Free energy of the Ising model with couplings of both signs on the stacked trellis lattice with two types of bond

The infinite stacked trellis lattice has sites A and B in each cell (x,y,z). With a bare letter meaning cell 0, the bonds of type 1 are the translates of A–A(1,0,0), A–A(0,0,1), A–B, A–B(−1,0,0), B–B(1,0,0) and B–B(0,0,1); those of type 2 are the translates of A–B(0,−1,0). Each site has a spin + or −, and δᵢⱼ is 1 for equal spins and 0 otherwise. The Boltzmann weight has a factor (5/6)^δᵢⱼ for each bond of type 1 and (5/2)^δᵢⱼ for each bond of type 2. Up to a shift of the energy's zero, that is H = −ΣJσᵢσⱼ with βJ₁ = −0.091 and βJ₂ = 0.458. Z sums these weights on a box of N sites with free boundaries. Bound p = lim (ln Z)/N, which is −βf per site.

Bounds are rounded outwards (lower ones down, upper ones up). Gaps and percentages come from the printed numbers, unless stated otherwise.

The best product state found is uniform. By Gibbs–Bogoliubov, p is at least any state's entropy plus its mean log weight, here ln 2 + (3/2) ln(5/6) + (1/4) ln(5/2), so p ≥ 0.6487.

Order the sites by z, then y, then x, then letter, and write the weight as a product of one factor W per site, which depends on that site and on a few earlier ones, its shield. Summing over the last site turns its W into a number R(shield), and so on backwards, so each site multiplies Z by between min R and max R. Moving a positive factor from some sites in one W to their translates in another leaves p unchanged, and can make R more even. Each site is numbered 0, and its shield 1, 2, … is the first k of its list, but always includes those before the semicolon, with which it interacts.
A: B(−1,0,0), A(−1,0,0), B(0,−1,0), A(0,0,−1); B(1,−1,0), B(0,0,−1), A(1,0,−1), B(2,−1,0), A(0,1,−1), B(1,0,−1), A(2,0,−1), A(1,1,−1), B(−1,−1,0), B(0,1,−1)
B: A, B(−1,0,0), B(0,0,−1); B(1,−1,0), A(0,1,−1), B(1,0,−1), A(1,0,−1), B(2,−1,0), A(1,1,−1), B(0,1,−1), B(−1,1,−1), A(−1,1,−1), A(2,0,−1), A(0,2,−1)
Shield states are listed up to reversing all spins.

With nothing moved, only the sites that interact with site 0 matter.
A: W = (5/6)^(δ₀₁ + δ₀₂ + δ₀₄) · (5/2)^δ₀₃, so R(++++) = 625/432 + 1 = 1057/432, R(+++−) = R(+−++) = R(+−−−) = 125/72 + 5/6 = 185/72, R(++−+) = 125/216 + 5/2 = 665/216, R(++−−) = R(+−+−) = R(+−−+) = 25/36 + 25/12 = 25/9.
B: W = (5/6)^(δ₀₁ + δ₀₂ + δ₀₃), so R(+++) = 125/216 + 1 = 341/216, R(++−) = R(+−+) = R(+−−) = 25/36 + 5/6 = 55/36.
Hence 1057/432 × 55/36 ≤ e^(2p) ≤ 665/216 × 341/216, and 0.659 ≤ p ≤ 0.791.

At k = 4, move factors from 1,2 of A to 0,1 of B; 1,3 of A to 0,4 of B and 2,3 of A to 1,4 of B.
A: W = (5/6)^(δ₀₁ + δ₀₂ + δ₀₄) · (5/2)^δ₀₃ · (28/29)^δ₁₂ · (12/11)^δ₁₃ · (23/22)^δ₂₃, so R(++++) = 2.694, R(+++−) = 2.829, R(++−+) = 2.973, R(++−−) = 0.6705 + 2.0115 = 2.682, R(+−++) = 2.803, R(+−+−) = 2.2727 + 0.7576 ≈ 3.030, R(+−−+) = 2.904, R(+−−−) = 2.686.
B: W = (5/6)^(δ₀₁ + δ₀₂ + δ₀₃) · (29/28)^δ₀₁ · (11/12)^δ₀₄ · (22/23)^δ₁₄, so R(++++) = 0.5255 + 0.9565 = 1.482, R(+++−) = 0.599 + 0.917 = 1.516, R(++−+) = R(+−++) = 0.631 + 0.797 = 1.428, R(++−−) = R(+−+−) = 0.719 + 0.764 = 1.483, R(+−−+) = 0.757 + 0.664 = 1.421, R(+−−−) = 0.863 + 0.637 = 1.500.
Hence, rounding outwards, 2.681 × 1.421 ≤ e^(2p) ≤ 3.031 × 1.517, and 0.668 ≤ p ≤ 0.763.

At k = 5, move factors from 2,3 of A to 0,5 of A; 1,3 of A to 0,4 of B; 3,4 of A to 0,5 of B; 3,5 of A to 2,0 of B and 1,2 of B to 0,1 of A.
A: W = (5/6)^(δ₀₁ + δ₀₂ + δ₀₄) · (5/2)^δ₀₃ · (13/14)^(δ₀₅ − δ₂₃ − δ₃₄) · (18/17)^δ₁₃ · (30/29)^δ₃₅ · (21/20)^δ₀₁, so R(+++++) = 3.062, R(++++−) = 3.006, R(+++−+) = R(+−+++) = 2.980, R(+++−−) = R(+−++−) = 2.961, R(++−++) = 0.564 + 2.500 = 3.064, R(++−+−) = 3.030, R(++−−+) = R(+−−++) = 2.973, R(++−−−) = R(+−−+−) = 2.968, R(+−+−+) = 2.986, R(+−+−−) = 2.999, R(+−−−+) = 0.9423 + 2.0135 ≈ 2.956, R(+−−−−) = 2.984.
B: W = (5/6)^(δ₀₁ + δ₀₂ + δ₀₃) · (17/18)^δ₀₄ · (13/14)^δ₀₅ · (29/30)^δ₀₂ · (20/21)^δ₁₂, so R(+++++) = 1.420, R(++++−) = 1.388, R(+++−+) = 1.394, R(+++−−) = 1.368, R(++−++) = 1.354, R(++−+−) = 1.341, R(++−−+) = 1.343, R(++−−−) = 0.639 + 0.696 = 1.335, R(+−+++) = 1.415, R(+−++−) = 1.404, R(+−+−+) = 1.406, R(+−+−−) = 1.401, R(+−−++) = 1.402, R(+−−+−) = 1.410, R(+−−−+) = 1.408, R(+−−−−) = 0.833 + 0.589 = 1.422.
Hence, rounding outwards, 2.955 × 1.335 ≤ e^(2p) ≤ 3.065 × 1.423, and 0.686 ≤ p ≤ 0.737.

Next, arbitrary moved factors are optimized for each side separately, the lower one by a local search. The upper bound is then the Markov entropy decomposition, which replaces the entropy per site by that of a site given its shield. Gaps are relative to Δ = p − 0.6487, the gain over uniformly random states, which is 0.0641 at the midpoint of the best bounds.
k | shield states | p ≥ | p ≤ | gap/Δ | time
3 | 12 | 0.671 | 0.755 | 131% | 0.08 s
4 | 16 | 0.671 | 0.755 | 131% | 0.07 s
5 | 32 | 0.700 | 0.727 | 42% | 0.1 s
6 | 64 | 0.702 | 0.723 | 33% | 0.1 s
8 | 256 | 0.707 | 0.719 | 19% | 0.2 s
10 | 1,024 | 0.7092 | 0.7163 | 11% | 0.6 s
12 | 4,096 | 0.7105 | 0.7151 | 7.2% | 3 s
14 | 16,384 | 0.7109 | 0.7147 | 5.9% | 20 s

Adding B(1,−1,0) for A and A(0,1,−1) for B at k = 5 divides the gap by 3.1, while adding B(1,−1,0) for B at k = 4 doesn't change it to the digits shown. The Bethe approximation, 0.7119, is not excluded by the bounds. At k = 8, the upper bound is 0.791 with nothing moved, no better with one-site factors and 0.719 with pairs, as with all factors. Leaving one site that doesn't interact with site 0 out of a k = 8 shield raises the unrounded upper bound by these shares of Δ: for A, B(1,−1,0) 15%, B(0,0,−1) 2.8%, A(1,0,−1) 2.1%, B(2,−1,0) 0.27%; for B, B(1,−1,0) 20%, A(0,1,−1) 22%, B(1,0,−1) 4.8%, A(1,0,−1) 2.6%, B(2,−1,0) 1.7%.

The local distribution that attains the k = 14 upper bound has, uncertified, ⟨δᵢⱼ⟩ = 0.443 on type 1 and ⟨δᵢⱼ⟩ = 0.724 on type 2, against 0.500 and 0.500 in the product state. With the weight (5/2)^(δᵢⱼ) changed to w^(δᵢⱼ), w = 2 gives p ≤ 0.6366 and w = 25/8 gives p ≤ 0.7980. As p is convex in ln w, with slope (1/2)⟨δᵢⱼ⟩ on type 2, chords to p ≥ 0.7109 prove 0.66 ≤ ⟨δᵢⱼ⟩ ≤ 0.79, averaged over bonds of type 2.